Charge transfer with five strictly correlated electrons on 9 sites of a simple cubic lattice

A finite lattice model has five electrons, at most two per site. The sites are A (1,1,0), B (2,1,0), C (0,0,1), D (1,0,1), E (0,1,1), F (1,1,1), G (2,1,1), H (1,0,2), J (2,1,2). The Coulomb pair energy 120/r is rounded to w = 120, 85, 69, 60, 54, 49 at squared distances r² = 1, 2, 3, 4, 5, 6. A pair on one site has w = 180. For 0 ≤ x ≤ 1 the mean occupations are ρ = A 1 − x, B 0.3, C x, D 0.6, E 0.8, F 1.1 − x, G 0.4, H 0.2 + x, J 0.6. A plan is a mixture of configurations (lists of occupied sites) with these means, and V(x) is the least mean repulsion of any plan.

The pair energies are
    A   B   C   D   E   F   G   H   J
A 180 120  69  85  85 120  85  54  54
B     180  49  69  54  85 120  49  60
C         180 120 120  85  54  85  49
D             180  85 120  85 120  69
E                 180 120  60  69  54
F                     180 120  85  85
G                         180  69 120
H                             180  85
J                                 180

Lower bounds. For a potential u on the sites, let c be the least of repulsion minus summed u over the 882 configurations. Averaging over a plan gives V(x) ≥ c + Σ u_i ρ_i(x), a line of slope u_C + u_H − u_A − u_F. Each u below is optimal at the stated x, and a configuration that attains c is in brackets.
1. At x = 0, u = (146, 70, 0, 110, 80, 237, 111, 12, 23) has c = 867 − 586 = 281 (ABDFJ) and Σuρ = 618.3 − 371x, so V ≥ 899.3 − 371x.
2. At x = 1, u = (35, 0, 142, 182, 101, 144, 66, 175, 55) has c = 790 − 589 = 201 (ACDHJ) and Σuρ = 477.8 + 138x, so V ≥ 678.8 + 138x.
3. Lines 1 and 2 cross at x ≈ 0.43, where u = (76, 0, 106, 153, 135, 193, 98, 76, 61) has c = 790 − 531 = 259 (ACDEJ) and Σuρ = 579.1 − 87x, so V ≥ 838.1 − 87x.
4. Lines 1 and 3 cross at x ≈ 0.22, where u = (85, 9, 34, 81, 75, 151, 56, 15, 0) has c = 735 − 250 = 485 (ABDEJ) and Σuρ = 387.8 − 187x, so V ≥ 872.8 − 187x.
5. Lines 2 and 3 cross at x ≈ 0.71, where u = (46, 0, 123, 163, 120, 163, 87, 108, 57) has c = 750 − 484 = 266 (ACEGH) and Σuρ = 509.7 + 22x, so V ≥ 775.7 + 22x.
6. Lines 1 and 4 cross at x ≈ 0.14, where u = (117, 41, 10, 101, 51, 183, 88, 3, 0) has c = 776 − 351 = 425 (ABCFJ) and Σuρ = 467.8 − 287x, so V ≥ 892.8 − 287x.
7. Lines 3 and 4 cross at x ≈ 0.35, where u = (76, 0, 77, 124, 117, 193, 98, 58, 43) has c = 750 − 426 = 324 (ACEGH) and Σuρ = 532.9 − 134x, so V ≥ 856.9 − 134x.
8. Lines 3 and 5 cross at x ≈ 0.57, where u = (54, 0, 103, 154, 113, 175, 87, 80, 50) has c = 771 − 462 = 309 (ACFHJ) and Σuρ = 510.1 − 46x, so V ≥ 819.1 − 46x.
9. Lines 2 and 5 cross at x ≈ 0.84, where u = (46, 0, 142, 182, 120, 163, 66, 175, 55) has c = 760 − 578 = 182 (ADEHJ) and Σuρ = 524.9 + 108x, so V ≥ 706.9 + 108x.
10. Lines 1 and 6 cross at x ≈ 0.08, where u = (138, 62, 11, 102, 72, 210, 88, 4, 0) has c = 776 − 421 = 355 (ABCFJ) and Σuρ = 542.4 − 333x, so V ≥ 897.4 − 333x.
11. Lines 3 and 8 cross at x ≈ 0.46, where u = (61, 0, 106, 153, 120, 178, 87, 76, 50) has c = 790 − 490 = 300 (ACDEJ) and Σuρ = 524.6 − 57x, so V ≥ 824.6 − 57x.
12. Lines 5 and 8 cross at x ≈ 0.64, where u = (46, 0, 116, 175, 113, 175, 87, 101, 50) has c = 797 − 522 = 275 (ADEGH) and Σuρ = 518.9 − 4x, so V ≥ 793.9 − 4x.
13. Lines 2 and 9 cross at x ≈ 0.94, where u = (46, 0, 142, 182, 112, 155, 66, 175, 55) has c = 790 − 600 = 190 (ACDHJ) and Σuρ = 509.7 + 116x, so V ≥ 699.7 + 116x.

Upper bounds. At both ends, and wherever the highest line changes, a plan attains it:
x = 0: 0.3 ADEFJ + 0.2 ADEFG + 0.2 AEFGH + 0.1 ABDFJ + 0.1 ABEFJ + 0.1 ABFFJ costs 0.3·877 + 0.2·965 + 0.2·867 + 0.1·867 + 0.1·837 + 0.1·994 = 899.3.
Lines 1 and 10, x = 1.9/38 = 0.05: 0.3 ADEFJ + 0.25 AEFGH + 0.15 ABDFJ + 0.15 ADEFG + 0.1 ABEFJ + 0.05 BCFFJ costs 0.3·877 + 0.25·867 + 0.15·867 + 0.15·965 + 0.1·837 + 0.05·848 = 880.75.
Lines 10 and 6, x = 4.6/46 = 0.1: 0.3 ADEFJ + 0.3 AEFGH + 0.1 ABCFJ + 0.1 ABDFJ + 0.1 ADEFG + 0.1 BDEFJ costs 0.3·877 + 0.3·867 + 0.1·776 + 0.1·867 + 0.1·965 + 0.1·801 = 864.1.
Lines 6 and 4, x = 20/100 = 0.2: 0.3 ADEFJ + 0.2 ACFGH + 0.2 AEFGH + 0.2 BDEFJ + 0.1 ABDEJ costs 0.3·877 + 0.2·826 + 0.2·867 + 0.2·801 + 0.1·735 = 835.4.
Lines 4 and 7, x = 15.9/53 = 0.3: 0.3 BDEFJ + 0.2 ACFGH + 0.2 ADEFJ + 0.1 ACEGH + 0.1 ADEGH + 0.1 AEFHJ costs 0.3·801 + 0.2·826 + 0.2·877 + 0.1·750 + 0.1·797 + 0.1·811 = 816.7.
Lines 7 and 3, x = 18.8/47 = 0.4: 0.3 BDEFJ + 0.2 ACFHJ + 0.2 ADEGH + 0.1 ACEGH + 0.1 ADEFJ + 0.1 CEFGH costs 0.3·801 + 0.2·771 + 0.2·797 + 0.1·750 + 0.1·877 + 0.1·867 = 803.3.
Lines 3 and 11, x = 13.5/30 = 0.45: 0.3 BDEFJ + 0.2 ACFHJ + 0.2 ADEGH + 0.15 CEFGH + 0.05 ACDEJ + 0.05 ACEGH + 0.05 ADEHJ costs 0.3·801 + 0.2·771 + 0.2·797 + 0.15·867 + 0.05·790 + 0.05·750 + 0.05·760 = 798.95.
Lines 11 and 8, x = 5.5/11 = 0.5: 0.2 ACFHJ + 0.2 ADEGH + 0.2 BDEFJ + 0.2 CEFGH + 0.1 ADEHJ + 0.1 BCDEJ costs 0.2·771 + 0.2·797 + 0.2·801 + 0.2·867 + 0.1·760 + 0.1·729 = 796.1.
Lines 8 and 12, x = 25.2/42 = 0.6: 0.3 ADEHJ + 0.3 CEFGH + 0.1 ADEGH + 0.1 BCDEJ + 0.1 BCDFJ + 0.1 BCFHJ costs 0.3·760 + 0.3·867 + 0.1·797 + 0.1·729 + 0.1·791 + 0.1·717 = 791.5.
Lines 12 and 5, x = 18.2/26 = 0.7: 0.3 ADEHJ + 0.2 BCFHJ + 0.2 CDEGH + 0.2 CEFGH + 0.1 BCDEJ costs 0.3·760 + 0.2·717 + 0.2·867 + 0.2·867 + 0.1·729 = 791.1.
Lines 5 and 9, x = 68.8/86 = 0.8: 0.4 CDEGH + 0.2 ADEHJ + 0.2 BCFHJ + 0.1 BCEHJ + 0.1 CEFHJ costs 0.4·867 + 0.2·760 + 0.2·717 + 0.1·674 + 0.1·837 = 793.3.
Lines 9 and 13, x = 7.2/8 = 0.9: 0.3 CDEGH + 0.2 BCFHJ + 0.2 CDEHJ + 0.1 ADEHJ + 0.1 BCEHJ + 0.1 CEGHH costs 0.3·867 + 0.2·717 + 0.2·856 + 0.1·760 + 0.1·674 + 0.1·860 = 804.1.
Lines 13 and 2, x = 20.9/22 = 0.95: 0.25 CDEGH + 0.25 CDEHJ + 0.15 BCFHJ + 0.15 CEGHH + 0.1 BCEHJ + 0.05 ACDHJ + 0.05 BDEHJ costs 0.25·867 + 0.25·856 + 0.15·717 + 0.15·860 + 0.1·674 + 0.05·790 + 0.05·714 = 809.9.
x = 1: 0.3 CDEHJ + 0.2 CDEGH + 0.2 CEGHH + 0.1 BCDHJ + 0.1 BCEHJ + 0.1 BCFHJ costs 0.3·856 + 0.2·867 + 0.2·860 + 0.1·755 + 0.1·674 + 0.1·717 = 816.8.
Mixing neighbouring plans attains it in between, so V is exact throughout. Its greatest sag below its end-to-end chord is 63.23, and relative to that the largest gap was 98% with 2 lines, 23% with 3 or 4, 8.9% with 5, 7.1% with 6 or 7, 4.8% with 8, 2.5% with 9 to 11 and 0.46% with 12.

At a kink two potentials are optimal, so their difference stops a combination of counts n from fluctuating:
x | slope | in every optimal plan
0.05 | −371 → −333 | 19n(C) − 15n(GJ) − 19n(F) = −34
0.1 | −333 → −287 | 21n(GJ) + 20n(CDH) − 6n(F) = 35, and also n(F) = 1
0.2 | −287 → −187 | 14n(CE) + 11n(H) + 8n(J) + 3n(D) = 25, and also n(CE) = 1
0.3 | −187 → −134 | 52n(AB) + n(EFG) = 54
0.4 | −134 → −87 | 29n(CD) + 18n(EHJ) = 65
0.45 | −87 → −57 | 15n(AEF) + 11n(GJ) = 41
0.5 | −57 → −46 | 4n(H) + n(D) − 3n(CF) − 7n(AE) = −9, and also n(BGHJ) = 2
0.6 | −46 → −4 | 21n(DH) + 13n(C) − 8n(A) = 34, and also n(CDH) = 2
0.7 | −4 → 22 | 19n(DF) + 7n(ABG) = 26
0.8 | 22 → 108 | 67n(H) + 19n(CD) − 2n(J) − 21n(G) = 84, and also n(H) = 1
0.9 | 108 → 116 | n(EF) = 1
0.95 | 116 → 138 | n(AEF) = 1
For any bias b between −287 and −187, V(x) − bx is least at x = 0.2.